Ground state of 25 particles with the Riesz repulsion 1/r² in a hard-walled disc

25 identical classical particles are confined to the disc ρ ≤ 1 in 2 dimensions. Each of the 300 pairs adds v = 1/r², with r the straight-line distance. Enclose the lowest energy E₀ over all configurations.

Bounds, including the cost of any other n, are rounded outwards (lower ones down, upper ones up) after allowing for numerical error, which can move even a round value. Gaps come from the printed bounds.

The tangent in r² at r = 1.44 gives v ≥ 0.9645 − 0.23257r² (rounded outwards). All points lie in a ball of squared radius 1, so Σ_pairs r² ≤ 625, and E₀ ≥ 143. A regular 25-gon at ρ = 1 has the distances 0.251, 0.497, 0.736, 0.964, 1.176, 1.369, 1.541, 1.689, 1.81, 1.902, 1.965, 1.996. Unrounded, they give v = 15.92, 4.042, 1.845, 1.077, 0.7236, 0.5335, 0.4211, 0.3507, 0.3054, 0.2764, 0.2591, 0.2510, so E₀ ≤ 651.

The best of 600 numerical descents (no symmetry), with its particles grouped by ρ, and with distances and energies from the unrounded positions:
particles | ρ | azimuths φ (°) | nearest r | Σv within
1 | 1×10⁻⁶ | – | 0.543 | 0
7 | 0.544 | 36 87 138 190 241 293 344 | 0.46 to 0.47 | 47.301
17 | 1 | 0 21 42 63 85 106 127 148 169 191 212 233 254 275 296 318 339 | 0.366 | 204.014
Pairs between rows add 23.651 (1 with 2), 17.000 (1 with 3), 169.001 (2 with 3). The total, verified and rounded up, gives E₀ ≤ 460.97.

Let K(x, x′) = Σ_m K_m(ρ, ρ′) cos m(φ − φ′). If each K_m is a positive semidefinite form in a few functions of ρ, then Σ_ij K, with i = j included, is a sum of squares. Subtracting it and sharing the one-body terms among the pairs gives E₀ ≥ 300 min [v − 2K(x, x′) + W(x) + W(x′)] with W = −K(x, x)/24. With functions adapted to the trial configuration above, a semidefinite program picks K at sampled positions, and the minimum is then bounded rigorously on small cells that cover all positions. Its dual, the relaxed optimum, is a pair distribution that no configuration need have. The table gives its (uncertified) particle count and mean ρ in zones cut midway between the rows above. Gaps are relative to 25a|v′(a)| = 373, with a = 0.366 the median nearest distance.
functions for m = 0, 1, … | relaxed optimum | lower bound | gap | seconds
4 2 1 1 1 | 0.06 at 0.18, 2.32 at 0.38, 22.62 at 1 | 309 | 41% | 8.0
4 3 2 2 2 1 1 1 | 0.16 at 0.17, 4.29 at 0.42, 20.55 at 1 | 405.0 | 15% | 8.7
6 5 4 3 3 3 2 2 1 1 1 1 | 1 at ≈0, 6.08 at 0.53, 17.92 at 1 | 451.61 | 2.5% | 11
8 6 6 5 5 5 4 4 3 3 3 2 2 1 1 1 1 1 | 1 at ≈0, 6.93 at 0.54, 17.07 at 1 | 460.62 | 0.094% | 13
10 9 8 8 7 7 6 6 6 5 5 4 4 4 3 3 2 2 2 2 1 1 1 1 1 | 1 at ≈0, 6.94 at 0.54, 17.06 at 1 | 460.70 | 0.072% | 17

A harmonic costs nothing on a thin ring where its own sum vanishes. On the trial's largest row, the unrounded angles give Σ_ij cos m(φ − φ′) = 0, 0, 3×10⁻⁵, 3×10⁻⁷, 0, 5×10⁻⁹, 0.01, 0, 0, 0.02, 2×10⁻⁸, 0, 2×10⁻⁶, 0.0007 for m = 1 to 14. Most of the best kernel's gap of 0.27 is lost in passing from sampled positions to whole cells.

The number n of particles with ρ < 0.28125 is 1 in the trial and 1 in the best kernel's relaxed optimum. Once n is fixed, pairs with two, one or no particles there can have separate minima. For n = 1 a new kernel gives 24 × 1.55199 + 276 × 1.53431 ≥ 460.71. One more kernel is made for n = 0 and one for n = 2 to 25 together (65 s in all), and each n takes the best bound from any kernel, the earlier ones included:
n | E, at least
0 | 464.69
1 | 460.71
2 | 463.76
3 | 466.83
4 to 25 | 469.78
Every ground state thus has n = 1, and any other n costs at least 2.7 more. In all, 460.71 ≤ E₀ ≤ 460.97, a gap of 0.070% against the tangent's 85%.